He₂³⁺ at a bond length of 1.5, lowest πg state: bounding the mean of (2z² − x² − y²)/2 from both sides by a moment bootstrap

An electron moves around two fixed nuclei on the z axis: A, of charge 2, at z = −0.75, and B, of charge 2, at z = 0.75. Its distances are a from A and b from B. E is the lowest level with angular momentum 1 about the z axis that is odd in z. In atomic units, without the constant Coulomb energy between A and B,
  H = −∇²/2 + V, with V = −2/a − 2/b.
Take it as known from a trial state that E ≤ −0.918742. The trial state's other means are not bounds, however. The task is to bound the mean of (2z² − x² − y²)/2 in the exact state, without a basis set.

Use the prolate spheroidal coordinates λ = 2(a + b)/3 and μ = 2(a − b)/3, and let p = λ² − μ², so that λ ≥ 1, −1 ≤ μ ≤ 1 and V = −16λ/(3p). The lowest state is unique and has no nodes beyond those that its symmetry forces, so it is χ times a function of λ and μ that is even in μ, where χ = (x + iy)z. As ∇²χ = 0, ∇²(χf) = χΔf, where Δf = ∇²f + 2∇χ·∇f/χ. Then
  |∇λ|² = 16(λ² − 1)/(9p), |∇μ|² = 16(1 − μ²)/(9p), ∇λ·∇μ = 0, Δλ = 32λ/(3p) − 32/(9λp), Δμ = 32/(9μp) − 32μ/(3p).
The quantity to bound is the mean of O = 9/32 − 9λ²/32 − 9μ²/32 + 27λ²μ²/32. In the trial state, which comes from a large variational calculation, this mean is about 1.3 (computed).

Let ψ be the lowest state, ⟨X⟩ the mean of X with weight |ψ|², and g = ∇ ln(ψ/χ). For any function f, ⟨f(H − E)⟩ = 0, which after integrating by parts reads
  ⟨f|g|²/2 + f(V − E) − Δf/4⟩ = 0.
For any vector field Y, integrating by parts gives
  ⟨Y·g + div Y/2⟩ = 0,
where div includes the weight |χ|², so that div(h∇v) = ∇h·∇v + hΔv. Here Y and ∇f must stay bounded near the charges, have no jumps, and grow at most like a power, so that no boundary term is left. The bootstrap keeps a few of these identities, forgets that they come from a wave function, and allows any probability distribution of the configuration and of g that satisfies them. The bound is the most extreme mean of any allowed distribution. An identity that this distribution already satisfies can't improve it alone. One that it violates may not either, if other distributions tie with it. To prove a bound, add the identities with multipliers, so that f and Y become sums. Completing the square in g gives
  ⟨f(V − E) − Δf/4 + div Y/2 − |Y|²/(2f)⟩ ≤ 0, provided that f ≥ 0.
As f ≥ 0, this stays true with E raised to −0.918742. Call the function in these brackets U. Then if O + U ≥ C everywhere, ⟨O⟩ ≥ C, and if O − U ≤ C everywhere, ⟨O⟩ ≤ C. “Proved” means that this was verified rigorously for all configurations by Bernstein subdivision. Proved bounds are rounded outwards. Limits are for ε → 0⁺, and a vanishing probability can still add to a mean that is large there. The distributions are rounded, so they meet even the kept identities only to within about 3% of their terms.

Each round scans a list of 26 simple identities for single additions, taking each f with its matching Y. It also looks for groups, by adding all the identities up to some degree and, if they gain, dropping the least useful in turn. It sets aside additions that gain too little, are numerically doubtful, or would bring more than 6 new identities or 14 in all. Of the rest it keeps the one with the largest estimate of ln(old gap/new gap)/(n + 1), even if another has a better bound. Here n is the number of identities added, and the gap is to the trial state's mean of O. Any other additions shown are picked afterwards, and only if their bounds are worse and don't nearly tie. The tests on the distributions also come afterwards, and play no part in the choice.

First the lower bound. Start with (1) and (2):
  (1) f = 1: ⟨|g|²⟩/2 − 16⟨λ/p⟩/3 − E = 0.
  (2) Y = ∇λ: ⟨∇λ·g⟩ + 16⟨λ/p⟩/3 − 16⟨1/(λp)⟩/9 = 0.
No bound is found with these alone, so the search first adds (3) and (4):
  (3) f = λ²: ⟨λ²|g|²⟩/2 + 8⟨1/p⟩/3 − 56⟨λ²/p⟩/9 − 16⟨λ³/p⟩/3 − E⟨λ²⟩ = 0.
  (4) Y = λ²∇λ: ⟨λ²∇λ·g⟩ + 64⟨λ³/p⟩/9 − 32⟨λ/p⟩/9 = 0.
With f = 0.8 + 1.06λ² and Y = (3 + 0.9λ²)∇λ, ⟨O⟩ ≥ −3.6 is proved.
The allowed distribution with the smallest ⟨O⟩ is about this one (computed), which no wave function has:
  probability 1 at λ = 3.3, μ = 0 (in the midplane), with g = −1.04∇λ
  probability 2.7ε² at λ = 1/ε + 1, μ = 0 (far away, in the midplane), with g = −0.849∇λ
  probability 0.072ε at λ = 1 + ε, μ = 1 (at B), with g = −2.1∇λ

Round 1. Some of the candidate identities, tested on this distribution with E = −0.918742:
  (5) f = λ²μ²: ⟨λ²μ²|g|²⟩/2 − 8⟨λ²/p⟩/3 + 8⟨μ²/p⟩/3 − 16⟨λ³μ²/p⟩/3 − E⟨λ²μ²⟩ = 0.
    Here the left side is 0 − 2.76 + 0.10 − 0.19 + 0 ≈ −2.85.
  (6) Y = μ∇μ: ⟨μ∇μ·g⟩ + 8⟨1/p⟩/3 − 56⟨μ²/p⟩/9 = 0.
    Here the left side is 0 + 0.341 − 0.224 ≈ 0.117.
  (7) Y = λ²μ²∇λ: ⟨λ²μ²∇λ·g⟩ + 64⟨λ³μ²/p⟩/9 − 32⟨λμ²/p⟩/9 = 0.
    Here the left side is 0 + 0.256 − 0.128 ≈ 0.128.
  (8) Y = λ∇λ: ⟨λ∇λ·g⟩ + 56⟨λ²/p⟩/9 − 8⟨1/p⟩/3 = 0.
    Here the left side is −5.54 + 6.45 − 0.34 ≈ 0.57.
Adding identities to those kept so far would give (computed):
  (6): no gain (meaning under about 1% of what is left to gain)
  (8): ⟨O⟩ ≥ −3.4
  (5) and (7): ⟨O⟩ ≥ −1.0
Keep (5) and (7). Leaving one of them out would give, for example (computed):
  (5) alone: ⟨O⟩ ≥ −2.3
  (7) alone: ⟨O⟩ ≥ −3.5
With f = 2.68 + 1.06λ² − 0.92λ²μ² and Y = (5 + 0.9λ² − 0.6λ²μ²)∇λ, ⟨O⟩ ≥ −1.1 is proved.

Round 2. Some of the candidate identities:
  (9) Y = λμ³∇μ: ⟨λμ³∇μ·g⟩ + 40⟨λμ²/p⟩/9 − 8⟨λμ⁴/p⟩ = 0.
  (10) f = λ³: ⟨λ³|g|²⟩/2 + 16⟨λ/p⟩/3 − 32⟨λ³/p⟩/3 − 16⟨λ⁴/p⟩/3 − E⟨λ³⟩ = 0.
  (11) Y = λ³∇λ: ⟨λ³∇λ·g⟩ + 8⟨λ⁴/p⟩ − 40⟨λ²/p⟩/9 = 0.
  (12) f = λ: ⟨λ|g|²⟩/2 + 8⟨1/(λp)⟩/9 − 8⟨λ/p⟩/3 − 16⟨λ²/p⟩/3 − E⟨λ⟩ = 0.
Adding identities to those kept so far would give (computed):
  (9): ⟨O⟩ ≥ −0.29
  (10) and (11): ⟨O⟩ ≥ −0.89
  (8): no gain
  (6): ⟨O⟩ ≥ −0.50
  (8) and (12): ⟨O⟩ ≥ −0.96
Keep (9). With f = 6.4 + 1.246λ² − 1.18λ²μ² and Y = (10 + 1.1λ² − 0.9λ²μ²)∇λ − 0.9λμ³∇μ, ⟨O⟩ ≥ −0.37 is proved.
The allowed distribution with the smallest ⟨O⟩ is about this one (computed), which no wave function has:
  probability 0.691 at λ = 2.72, μ = 0.66 (1.5 from B), with g = −1.29∇λ + 0.06∇μ
  probability 0.25 at λ = 3.56, μ = 0 (in the midplane), with g = −1.08∇λ
  probability 0.044 at λ = 3.1, μ = 1 (on the axis, 1.6 from B), with g = −1.69∇λ + 0.4∇μ
  probability 0.015 at λ = 1, μ = 0.86 (between A and B, 0.11 from B), with g = −1.54∇λ + 0.085∇μ
  probability 1.3ε² at λ = 1/ε + 1, μ = 0 (far away, in the midplane), with g = −0.883∇λ
  probability 0.17ε² at λ = 1/ε + 1, μ = 1 (far away, on the axis, on the side of B), with g = −3.03∇λ

Round 3. Some of the candidate identities, tested on this distribution with E = −0.918742:
  (12) as above.
    Here the left side is 3.75 + 0.09 − 1.10 − 5.82 + 2.68 ≈ −0.40.
  (8) as above.
    Here the left side is −5.94 + 6.79 − 0.48 ≈ 0.37.
  (10) as above.
    Here the left side tends to +∞.
  (11) as above.
    Here the left side tends to −∞.
  (6) as above.
    Here the left side is 0.006 + 0.484 − 0.566 ≈ −0.076.
  (13) Y = λμ∇μ: ⟨λμ∇μ·g⟩ + 8⟨λ/p⟩/3 − 56⟨λμ²/p⟩/9 = 0.
    Here the left side is 0.01 + 1.10 − 1.10 ≈ 0.01.
  (14) f = μ²: ⟨μ²|g|²⟩/2 − 8⟨1/p⟩/3 + 56⟨μ²/p⟩/9 − 16⟨λμ²/p⟩/3 − E⟨μ²⟩ = 0.
    Here the left side is 0.521 − 0.484 + 0.566 − 0.939 + 0.327 ≈ −0.009.
  (15) Y = μ²∇λ: ⟨μ²∇λ·g⟩ + 16⟨λμ²/p⟩/3 − 16⟨μ²/(λp)⟩/9 = 0.
    Here the left side is −0.767 + 0.939 − 0.107 ≈ 0.065.
Adding identities to those kept so far would give (computed):
  (8) and (12): ⟨O⟩ ≥ −0.22
  (8): ⟨O⟩ ≥ −0.23
  (6): ⟨O⟩ ≥ −0.26
  (8), (10), (11), (12) and (13): ⟨O⟩ ≥ 0.78
  (14) and (15): ⟨O⟩ ≥ −0.25
Keep (8), (10), (11), (12) and (13). Leaving one of them out would give, for example (computed):
  (8), (10), (11) and (12) alone: ⟨O⟩ ≥ 0.21
  (8), (10), (12) and (13) alone: ⟨O⟩ ≥ 0.40
With f = −9.6 + 68.6λ − 16.24λ² + 1.38λ³ − 2.59λ²μ² and Y = (49.2 + 40λ − 11.9λ² + 1.2λ³ − 2.5λ²μ²)∇λ + (0.5λμ³ − 7λμ)∇μ, ⟨O⟩ ≥ 0.76 is proved.
One more round was tried, but did not end in a better proved bound.

Now the upper bound. Start with (1) and (2).
No bound is found with these alone, so the search first adds (5) and (7).
With f = 3.24 + 1.62λ²μ² and Y = (6 + 1.29λ²μ²)∇λ, ⟨O⟩ ≤ 3.4 is proved.
The allowed distribution with the largest ⟨O⟩ is about this one (computed), which no wave function has:
  probability 0.53 at λ = 3.1, μ = 0 (in the midplane), with g = −1.85∇λ
  probability 0.47 at λ = 3.54, μ = 1 (on the axis, 1.9 from B), with g = −0.942∇λ
  probability 2.3ε² at λ = 1/ε + 1, μ = 1 (far away, on the axis, on the side of B), with g = −0.796∇λ
  probability 0.42ε at λ = 1 + ε, μ = 1 (at B), with g = −1.5∇λ

Round 1. Some of the candidate identities, tested on this distribution with E = −0.918742:
  (12) as above.
    Here the left side is 5.79 + 0.21 − 1.40 − 6.67 + 3.04 ≈ 0.97.
  (8) as above.
    Here the left side is −7.63 + 7.78 − 0.82 ≈ −0.67.
  (6) as above.
    Here the left side is 0 + 0.82 − 1.56 ≈ −0.74.
  (9) as above.
    Here the left side is 0 + 1.57 − 2.83 ≈ −1.26.
Adding identities to those kept so far would give (computed):
  (8) and (12): ⟨O⟩ ≤ 3.01
  (6): ⟨O⟩ ≤ 2.86
  (9): ⟨O⟩ ≤ 2.39
Keep (9). With f = 4.48 + 1.56λ²μ² and Y = (7 + 1.23λ²μ²)∇λ − 1.5λμ³∇μ, ⟨O⟩ ≤ 2.43 is proved.
The allowed distribution with the largest ⟨O⟩ is about this one (computed), which no wave function has:
  probability 0.578 at λ = 2.83, μ = 0.66 (1.6 from B), with g = −1.14∇λ + 0.12∇μ
  probability 0.25 at λ = 3.1, μ = 0 (in the midplane), with g = −1.56∇λ
  probability 0.14 at λ = 5.3, μ = 1 (on the axis, 3.2 from B), with g = −0.86∇λ + 0.16∇μ
  probability 0.032 at λ = 1, μ = 0.75 (between A and B, 0.19 from B), with g = −1.44∇λ + 0.12∇μ
  probability 0.46ε² at λ = 1/ε + 1, μ = 1 (far away, on the axis, on the side of B), with g = −0.788∇λ

Round 2. Some of the candidate identities, tested on this distribution with E = −0.918742:
  (12) as above.
    Here the left side is 3.74 + 0.10 − 1.06 − 5.76 + 2.93 ≈ −0.05.
  (8) as above.
    Here the left side is −6.13 + 6.72 − 0.48 ≈ 0.11.
  (15) as above.
    Here the left side is −0.686 + 0.867 − 0.096 ≈ 0.085.
  (14) as above.
    Here the left side is 0.362 − 0.482 + 0.495 − 0.867 + 0.376 ≈ −0.116.
  (16) Y = μ³∇μ: ⟨μ³∇μ·g⟩ + 40⟨μ²/p⟩/9 − 8⟨μ⁴/p⟩ = 0.
    Here the left side is 0.006 + 0.354 − 0.342 ≈ 0.018.
  (3) as above.
    Here the left side is 12.4 + 0.5 − 6.7 − 17.9 + 10.5 ≈ −1.2.
  (4) as above.
    Here the left side is −21.3 + 23.8 − 1.4 ≈ 1.1.
  (6) as above.
    Here the left side is 0.011 + 0.482 − 0.495 ≈ −0.002.
Adding identities to those kept so far would give (computed):
  (8), (12), (14) and (15): ⟨O⟩ ≤ 2.02
  (16): no gain
  (3) and (4): ⟨O⟩ ≤ 2.34
  (6): no gain
Keep (8), (12), (14) and (15). Leaving one of them out would give, for example (computed):
  (8), (12) and (15) alone: ⟨O⟩ ≤ 2.29
  (8), (12) and (14) alone: ⟨O⟩ ≤ 2.14
With f = 3.09 + 0.08λ − 4μ² + 2.33λ²μ² and Y = (1.4 + λ + 2μ² + 2.03λ²μ²)∇λ − 0.4λμ³∇μ, ⟨O⟩ ≤ 2.05 is proved.
One more round was tried, but did not end in a better proved bound.

Together, 0.76 ≤ ⟨O⟩ ≤ 2.05.